The anatomy of a DQG certificate for nitrosobenzene (C₆H₅NO), (10e, 9o)

The model geometry is planar Cs, with these bond lengths in Å: N–O 1.23; C1–N 1.40; C1–C2 1.40; C1–C6 1.40; C2–C3 1.38; C3–C4 1.39; C4–C5 1.39; C5–C6 1.38; C2–H1 1.08; C3–H2 1.08; C4–H3 1.08; C5–H4 1.08; C6–H5 1.08. Angles: C6–C1–C2 120°, N–C1–C2 116°, C3–C2–C1 120°, C5–C6–C1 120°, O–N–C1 118°, H1–C2–C1 119°, H5–C6–C1 119°, H2–C3–C2 120°, H4–C5–C6 120°, H3–C4–C3 120°. Dihedral: O–N–C1–C2 180°. H is the Coulomb Hamiltonian of 10 electrons in the 9 natural orbitals of a ¹A′ CASSCF/6-31G solution, with 23 inner orbitals (23 a′) kept full. This finite model is defined by its integrals in double precision, and its lower bounds say nothing about the continuum.

Orbitals (Cs labels; main atomic weights):
1 (a′): mixed; N 2s 39%, O 2s 24%, N 2p 20%
2 (a″): π(C–C); C1 2p 20%, C2 2p 16%, C6 2p 16%
3 (a″): π(N–O, C–N, C–C); C4 2p 25%, C1 2p 23%, N 2p 21%
4 (a″): π(C2–C3, C5–C6); C6 2p 26%, C3 2p 26%, C2 2p 24%
5 (a″): π(N–O); O 2p 48%, N 2p 21%, C4 2p 9%
6 (a″): π*(N–O); N 2p 34%, O 2p 34%, C2/C6 2p 14%
7 (a″): π*(C2–C3, C5–C6); C3/C6 2p 50%, C5 2p 25%
8 (a″): π*(N–O, C–N, C–C); C1/C4 2p 51%, N 2p 19%
9 (a″): π*(C–C); C2/C6 2p 33%, C3/C5 2p 32%, C1 2p 18%

The determinant Φ with occupations |222220000⟩ lies at −359.1881 hartree. E is H's lowest singlet eigenvalue, in millihartree (mEh) from there, and −E will be called the correlation energy. Which spin and symmetry blocks of the D, Q and G conditions carry the lower bound, and which squares hold its slack?

Energy bounds are rounded outwards (lower ones down, upper ones up). The gaps and percentages that follow come from the printed numbers, except the channels' shares in Φ and Ψ, which are rounded to add up to 100%.

⟨H⟩ is linear in the one- and two-electron density matrices (the moments), so its minimum under conditions that every state obeys is a lower bound, here certified in interval arithmetic. The minimizing moments are called the optimum. With annihilators a, occupations n = a†a and their total N, ⟨B†B⟩ ≥ 0 for any linear combination B of monomials aa (D), a†a† (Q) or a†a (G). The moments are spin-invariant, and obey the sum rules ⟨X(N − 10)⟩ = ⟨XS_z⟩ = 0 for X = 1 or a†a. So the 10 electrons form 15 singlet and 30 triplet pairs, and the 8 holes 10 and 18. The singlet operators are P(p,q) = (a_p↑a_q↓ + a_q↑a_p↓)/√2, P(p,p) = a_p↑a_p↓ and C(p,q) = (a†_p↑a_q↑ + a†_p↓a_q↓)/√2, and the triplets are represented by R(p,q) = a_p↑a_q↑ and M(p,q) = a†_p↑a_q↓. Each condition thus splits into a singlet and a triplet channel, which are matrices with a row for each operator.

Full CI (2,940 ¹A′ functions) gives a state Ψ with the leading weights |222220000⟩ 0.815, |222202000⟩ 0.038, |221211010⟩ 0.023, |222020200⟩ 0.020, |212120101⟩ 0.011, |221120110⟩ 0.011 and occupations 1.995, 1.958, 1.909, 1.896, 1.846, 0.164, 0.103, 0.089, 0.039. Ψ proves E ≤ −134.71 and is numerically exact, so a lower bound's gap to that is its own slack. DQG gives E ≥ −152.86 in 2.9 s, a gap of 18.15 mEh, or 13% of the correlation energy.

The multipliers found write H − L = Σ w B†B, with L the bound and w ≥ 0 in mEh, up to the sum rules and the spin average. So in Φ the squares add up to −L = 152.86 mEh. These are the largest, with the leading terms of each normalized B (all such details are uncertified).
block | terms of B that annihilate Φ | its other terms | w | ⟨B†B⟩ in Φ | product
G triplet A′ | 0.71 M(2,9) + 0.45 M(4,7) − 0.34 M(3,8) + … | −0.16 M(7,4) + 0.11 M(8,3) − 0.10 M(6,5) − 0.07 M(9,2) + 0.06 M(8,5) + … | 342 | 0.060 | 20.5
G singlet A′ | 0.32 C(2,3) − 0.32 C(4,7) − 0.32 C(5,8) + … | 0.09 C(6,3) − 0.09 C(7,4) + 0.09 C(2,2) − 0.08 C(8,5) − 0.07 C(5,5) + … | 496 | 0.032 | 15.9
G triplet A′ | 0.71 M(1,1) + 0.34 M(5,6) − 0.33 M(3,6) + … | −0.13 M(6,5) + 0.06 M(6,3) − 0.05 M(8,5) + 0.05 M(8,3) + … | 547 | 0.024 | 13.1
G singlet A′ | 0.44 C(7,9) + 0.42 C(2,4) + 0.33 C(4,8) + … | −0.08 C(6,4) + 0.07 C(8,4) − 0.07 C(7,3) − 0.07 C(7,5) − 0.06 C(1,1) + … | 491 | 0.024 | 11.8
That is 40% of the sum.

In Ψ they add up to the gap, and the bound would be exact if every B annihilated Ψ. These are the largest there.
block | terms of B that annihilate Φ | its other terms | w | ⟨B†B⟩ in Ψ | product
G singlet A′ | 0.32 C(2,3) − 0.32 C(4,7) − 0.32 C(5,8) + … | 0.09 C(6,3) − 0.09 C(7,4) + 0.09 C(2,2) − 0.08 C(8,5) − 0.07 C(5,5) + … | 496 | 0.0025 | 1.24
G singlet A′ | 0.44 C(7,9) + 0.42 C(2,4) + 0.33 C(4,8) + … | −0.08 C(6,4) + 0.07 C(8,4) − 0.07 C(7,3) − 0.07 C(7,5) − 0.06 C(1,1) + … | 491 | 0.0024 | 1.18
G triplet A′ | 0.71 M(4,9) + 0.63 M(2,7) − 0.15 M(3,7) + … | −0.09 M(7,2) − 0.09 M(9,4) − 0.04 M(6,4) + 0.03 M(7,3) − 0.03 M(8,4) + … | 274 | 0.0038 | 1.04
D triplet A′ | 0.59 R(4,7) + 0.55 R(2,9) − 0.45 R(3,8) + … | none above 0.01 | 183 | 0.0053 | 0.970
That is 24% of the sum.

Each channel's share of those two sums, over all its squares before rounding, and the bound without it:
channel | rows | in Φ | in Ψ | E ≥ without it | factor on the gap
D singlet | 45 | 17% | 14% | −158.8 | ×1.33
D triplet | 36 | < 1% | 6% | −153.17 | ×1.02
Q singlet | 45 | 17% | 10% | −161.4 | ×1.47
Q triplet | 36 | < 1% | 2% | −152.97 | ×1.01
G singlet | 81 | 31% | 30% | −653 | ×28.6
G triplet | 81 | 35% | 38% | −168.2 | ×1.85

Without the G singlet, the optimum violates G, for example on orbitals 2 [π(C–C)], 3 [π(N–O, C–N, C–C)], 8 [π*(N–O, C–N, C–C)] and 9 [π*(C–C)]. Take B₁ = a†₂↑a₃↑, B₂ = a†₈↑a₉↑ and B₃ = a†₈↓a₉↓.
rounded mean of | Ψ | optimum
B₁†B₁ = (1−n₂↑)n₃↑ = n₃↑ − n₂↑n₃↑ | 0.020 | 0.183
B₂†B₂ = (1−n₈↑)n₉↑ = n₉↑ − n₈↑n₉↑ | 0.018 | 0.088
B₃†B₃ = (1−n₈↓)n₉↓ = n₉↓ − n₈↓n₉↓ | 0.018 | 0.088
B₁†B₂ = a†₃↑a₂↑a†₈↑a₉↑ = a†₃↑a†₈↑a₉↑a₂↑ | 0.003 | 0.148
B₁†B₃ = a†₃↑a₂↑a†₈↓a₉↓ = a†₃↑a†₈↓a₉↓a₂↑ | 0.003 | 0.145
B₂†B₃ = a†₉↑a₈↑a†₈↓a₉↓ = −a†₈↓a†₉↑a₉↓a₈↑ | 0.004 | −0.056
For B = B₁ − B₂ − B₃, the last column gives ⟨B†B⟩ = 0.183 + 0.088 + 0.088 − 2×0.148 − 2×0.145 − 2×0.056 = −0.339, against 0.052 in Ψ.

Without the G triplet, the optimum violates G, for example on orbitals 2 [π(C–C)], 3 [π(N–O, C–N, C–C)] and 5 [π(N–O)]. Take B₁ = a†₃↑a₂↓, B₂ = a†₂↑a₅↓ and B₃ = a†₂↑a₃↓.
rounded mean of | Ψ | optimum
B₁†B₁ = n₂↓(1−n₃↑) = n₂↓ − n₂↓n₃↑ | 0.0400 | 0.0277
B₂†B₂ = (1−n₂↑)n₅↓ = n₅↓ − n₂↑n₅↓ | 0.0165 | 0.0133
B₃†B₃ = (1−n₂↑)n₃↓ = n₃↓ − n₂↑n₃↓ | 0.0156 | 0.0064
B₁†B₂ = a†₂↓a₃↑a†₂↑a₅↓ = −a†₂↑a†₂↓a₅↓a₃↑ | −0.0035 | −0.0087
B₁†B₃ = a†₂↓a₃↑a†₂↑a₃↓ = −a†₂↑a†₂↓a₃↓a₃↑ | −0.0057 | −0.0120
B₂†B₃ = (1 − n₂↑)a†₅↓a₃↓ | −0.0027 | −0.0081
For B = B₁ + B₂ + B₃, the last column gives ⟨B†B⟩ = 0.0277 + 0.0133 + 0.0064 − 2×0.0087 − 2×0.0120 − 2×0.0081 = −0.0102, against 0.0483 in Ψ.

Without the Q singlet, the optimum violates Q, for example on orbitals 1 [mixed], 5 [π(N–O)] and 6 [π*(N–O)]. Take B₁ = a†₆↑a†₆↓, B₂ = a†₅↑a†₅↓ and B₃ = a†₁↑a†₁↓.
rounded mean of | Ψ | optimum
B₁†B₁ = (1−n₆↑)(1−n₆↓) = 1 − n₆↑ − n₆↓ + n₆↑n₆↓ | 0.891 | 0.874
B₂†B₂ = (1−n₅↑)(1−n₅↓) = 1 − n₅↑ − n₅↓ + n₅↑n₅↓ | 0.051 | 0.061
B₃†B₃ = (1−n₁↑)(1−n₁↓) = 1 − n₁↑ − n₁↓ + n₁↑n₁↓ | 0.003 | −0.004
B₁†B₂ = a₆↓a₆↑a†₅↑a†₅↓ = a†₅↑a†₅↓a₆↓a₆↑ | −0.194 | −0.229
B₁†B₃ = a₆↓a₆↑a†₁↑a†₁↓ = a†₁↑a†₁↓a₆↓a₆↑ | −0.035 | −0.054
B₂†B₃ = a₅↓a₅↑a†₁↑a†₁↓ = a†₁↑a†₁↓a₅↓a₅↑ | 0.010 | −0.012
The last column's −0.004 for B₃ is already impossible, and the cross terms make it worse. For B = B₁ + 2B₂ + 3B₃, ⟨B†B⟩ = 0.874 + 4×0.061 − 9×0.004 − 4×0.229 − 6×0.054 − 12×0.012 = −0.302, against 0.256 in Ψ.

Without the D singlet, the optimum violates D, for example on orbitals 4 [π(C2–C3, C5–C6)], 7 [π*(C2–C3, C5–C6)] and 8 [π*(N–O, C–N, C–C)]. Take B₁ = a₄↓a₄↑, B₂ = a₇↓a₇↑ and B₃ = a₈↓a₈↑.
rounded mean of | Ψ | optimum
B₁†B₁ = n₄↑n₄↓ | 0.923 | 0.923
B₂†B₂ = n₇↑n₇↓ | 0.027 | 0.030
B₃†B₃ = n₈↑n₈↓ | 0.015 | 0.018
B₁†B₂ = a†₄↑a†₄↓a₇↓a₇↑ | −0.148 | −0.155
B₁†B₃ = a†₄↑a†₄↓a₈↓a₈↑ | −0.021 | −0.075
B₂†B₃ = a†₇↑a†₇↓a₈↓a₈↑ | 0.007 | −0.004
For B = B₁ + 4B₂ + 3B₃, the last column gives ⟨B†B⟩ = 0.923 + 16×0.030 + 9×0.018 − 8×0.155 − 6×0.075 − 24×0.004 = −0.221, against 0.348 in Ψ.

Dropping a single symmetry block of G gives these lower bounds, and factors on the gap.
symmetry | rows | singlet | triplet
A′ | 65 | −652 (×28.5) | −168.2 (×1.85)
A″ | 16 | −152.88 (×1.00) | −152.86 (×1.00)